A Lovász matrix for six Pauli strings on four qubits

Each site has a spin ½ with Pauli matrices X, Y, Z, and a string is a product of these. Enclose the lowest eigenvalue E₀ of
  (a) H = 2X₄ + Z₁X₃ − Z₁Z₃ + Z₂X₃ − 2Z₃Z₄ + 2X₁Z₂Z₄
  (b) H = 2X₄ − Z₁X₃ − 2Z₁Z₃ + 2Z₂X₃ − Z₃Z₄ + X₁Z₂Z₄

Bounds are rounded outwards (lower ones down, upper ones up). Percentages come from the rounded numbers as printed.

(a) These terms anticommute:
  X₄ with Z₃Z₄, X₁Z₂Z₄
  Z₁X₃ with Z₁Z₃, Z₃Z₄, X₁Z₂Z₄
  Z₁Z₃ with Z₂X₃, X₁Z₂Z₄
  Z₂X₃ with Z₃Z₄
On any set of mutually anticommuting strings P, Σ⟨P⟩² ≤ 1, because the operator Σ⟨P⟩P has the mean Σ⟨P⟩² and squares to that same number. These inequalities can be added with weights. The weighted sets
  6 × {Z₁X₃, Z₁Z₃, X₁Z₂Z₄}
  3 × {X₄, X₁Z₂Z₄}
  4 × {Z₂X₃, Z₃Z₄}
  5 × {X₄, Z₃Z₄}
add up to 8⟨X₄⟩² + 6⟨Z₁X₃⟩² + 6⟨Z₁Z₃⟩² + 4⟨Z₂X₃⟩² + 9⟨Z₃Z₄⟩² + 9⟨X₁Z₂Z₄⟩² ≤ 18. By Cauchy–Schwarz, with each squared coupling divided by its coefficient in that sum,
  ⟨H⟩² ≤ 18·(4/8 + 1/6 + 1/6 + 1/4 + 4/9 + 4/9) = 71/2,
so E₀ ≥ −√142/2 ≥ −5.9582.

The strings Z₃Z₄, X₄, X₁Z₂Z₄, Z₁Z₃, Z₂X₃ form an odd cycle in which only neighbours anticommute, so such sets need not be optimal. Write H = Σ hₖPₖ, in the order of H's terms. For a real symmetric N ⪰ 0, the operator Σ NₖₗPₖPₗ is a sum of squares, and the entries of anticommuting pairs drop out of it. With Nₖₗ = −3hₖhₗ for commuting pairs, take N =
  [14, −6, 6, −6, −6, −4]
  [−6, 8, −5, −3, 10, 9]
  [6, −5, 4, 0, −6, −5]
  [−6, −3, 0, 9, −5, −6]
  [−6, 10, −6, −5, 13, 12]
  [−4, 9, −5, −6, 12, 12]
It is positive semidefinite, since
  xᵀNx = (1/4)(6x₁ − 5x₂ + 4x₃ − 6x₅ − 5x₆)² + (1/28)(6x₁ + 7x₂ − 12x₄ + 10x₅ + 11x₆)² + (1/21)(6x₁ − 5x₄ + 3x₅ + 4x₆)² + 2(x₁ − x₄)² + (1/6)(2x₄ − x₆)² + (1/2)x₆².
All cross terms cancel in 3H² + Σ NₖₗPₖPₗ = 3·15 + 60. So H² ≤ 35 and E₀ ≥ −√35 ≥ −5.9161.

For an upper bound, take these blocks side by side (unnormalized, with Z = 1 on ↑):
  3|↑↑↑⟩ + 3|↑↓↓⟩ + 4|↓↑↑⟩ − 3|↓↑↓⟩ + 3|↓↓↑⟩ − 7|↓↓↓⟩ on sites 1, 3 and 4, with ⟨X₃⟩ = ⟨X₁Z₄⟩ = 66/101, ⟨X₄⟩ = ⟨Z₁X₃⟩ = −66/101, ⟨Z₁Z₃⟩ = 33/101, ⟨Z₃Z₄⟩ = 65/101
  |↓⟩ on site 2, with ⟨Z₂⟩ = −1
A term's mean is the product of its parts' means in the blocks. This gives ⟨H⟩ = 2·(−66/101) − 66/101 − 33/101 + (−1)·(66/101) − 2·(65/101) + 2·(66/101)·(−1) = −559/101 ≤ −5.5346.

Hence −5.9161 ≤ E₀ ≤ −5.5346, a gap of 6.9% of the trial energy's depth below the spectrum's mean (at 0). Numerically (uncertified) E₀ ≈ −5.5623, so the lower bound has 93% of the slack.

(b) The weighted sets
  5 × {Z₁Z₃, Z₂X₃}
  3 × {Z₁X₃, Z₁Z₃, X₁Z₂Z₄}
  1 × {X₄, X₁Z₂Z₄}
  4 × {X₄, Z₃Z₄}
add up to 5⟨X₄⟩² + 3⟨Z₁X₃⟩² + 8⟨Z₁Z₃⟩² + 5⟨Z₂X₃⟩² + 4⟨Z₃Z₄⟩² + 4⟨X₁Z₂Z₄⟩² ≤ 13. By Cauchy–Schwarz,
  ⟨H⟩² ≤ 13·(4/5 + 1/3 + 4/8 + 4/5 + 1/4 + 1/4) = 572/15,
so E₀ ≥ −6.1753.

With Nₖₗ = −4hₖhₗ for commuting pairs, take N =
  [27, 8, 16, −16, −10, 0]
  [8, 14, 8, 8, −9, −7]
  [16, 8, 11, −6, −8, −2]
  [−16, 8, −6, 24, −1, −8]
  [−10, −9, −8, −1, 8, 4]
  [0, −7, −2, −8, 4, 5]
It is positive semidefinite, since
  xᵀNx = (1/5)(−7x₂ − 2x₃ − 8x₄ + 4x₅ + 5x₆)² + (1/105)(40x₁ + 21x₂ + 26x₃ − 16x₄ − 17x₅)² + (1/903)(−74x₁ − 46x₃ + 59x₄ + 43x₅)² + (1/2623)(100x₁ + 61x₃ − 96x₄)² + (1/5185)(−86x₁ + 85x₄)² + (39/85)x₁².
All cross terms cancel in 4H² + Σ NₖₗPₖPₗ = 4·15 + 89. So H² ≤ 149/4 and E₀ ≥ −√149/2 ≥ −6.1033.

For an upper bound, start from the uniform mixture with Z₁X₃ = 1, Z₂X₃ = X₄ = −1. With c = cos θ and s = sin θ, U = exp(iθG/2) has U†PU = cP + i·sPG if P anticommutes with G. Apply U in turn for
  G = Y₃, c₁ = 4/5, s₁ = 3/5
  G = X₁Z₂Y₄, c₂ = 24/25, s₂ = 7/25
  G = Z₃Y₄, c₃ = 40/41, s₃ = −9/41
Only products of the fixed strings have nonzero means in the starting state, so ⟨X₄⟩ = −c₂c₃ = −192/205, ⟨Z₁X₃⟩ = c₁c₂c₃ = 768/1025, ⟨Z₁Z₃⟩ = s₁c₂ = 72/125, ⟨Z₂X₃⟩ = −c₁c₃ = −32/41, ⟨Z₃Z₄⟩ = −c₂s₃ = 216/1025, ⟨X₁Z₂Z₄⟩ = −s₂c₃ = −56/205. This gives ⟨H⟩ = 2·(−192/205) − 768/1025 − 2·(72/125) + 2·(−32/41) − 216/1025 − 56/205 ≤ −5.8193.

Hence −6.1033 ≤ E₀ ≤ −5.8193, a gap of 4.9% of the trial energy's depth below the spectrum's mean (at 0). Numerically E₀ ≈ −5.8839, so the lower bound has 77% of the slack.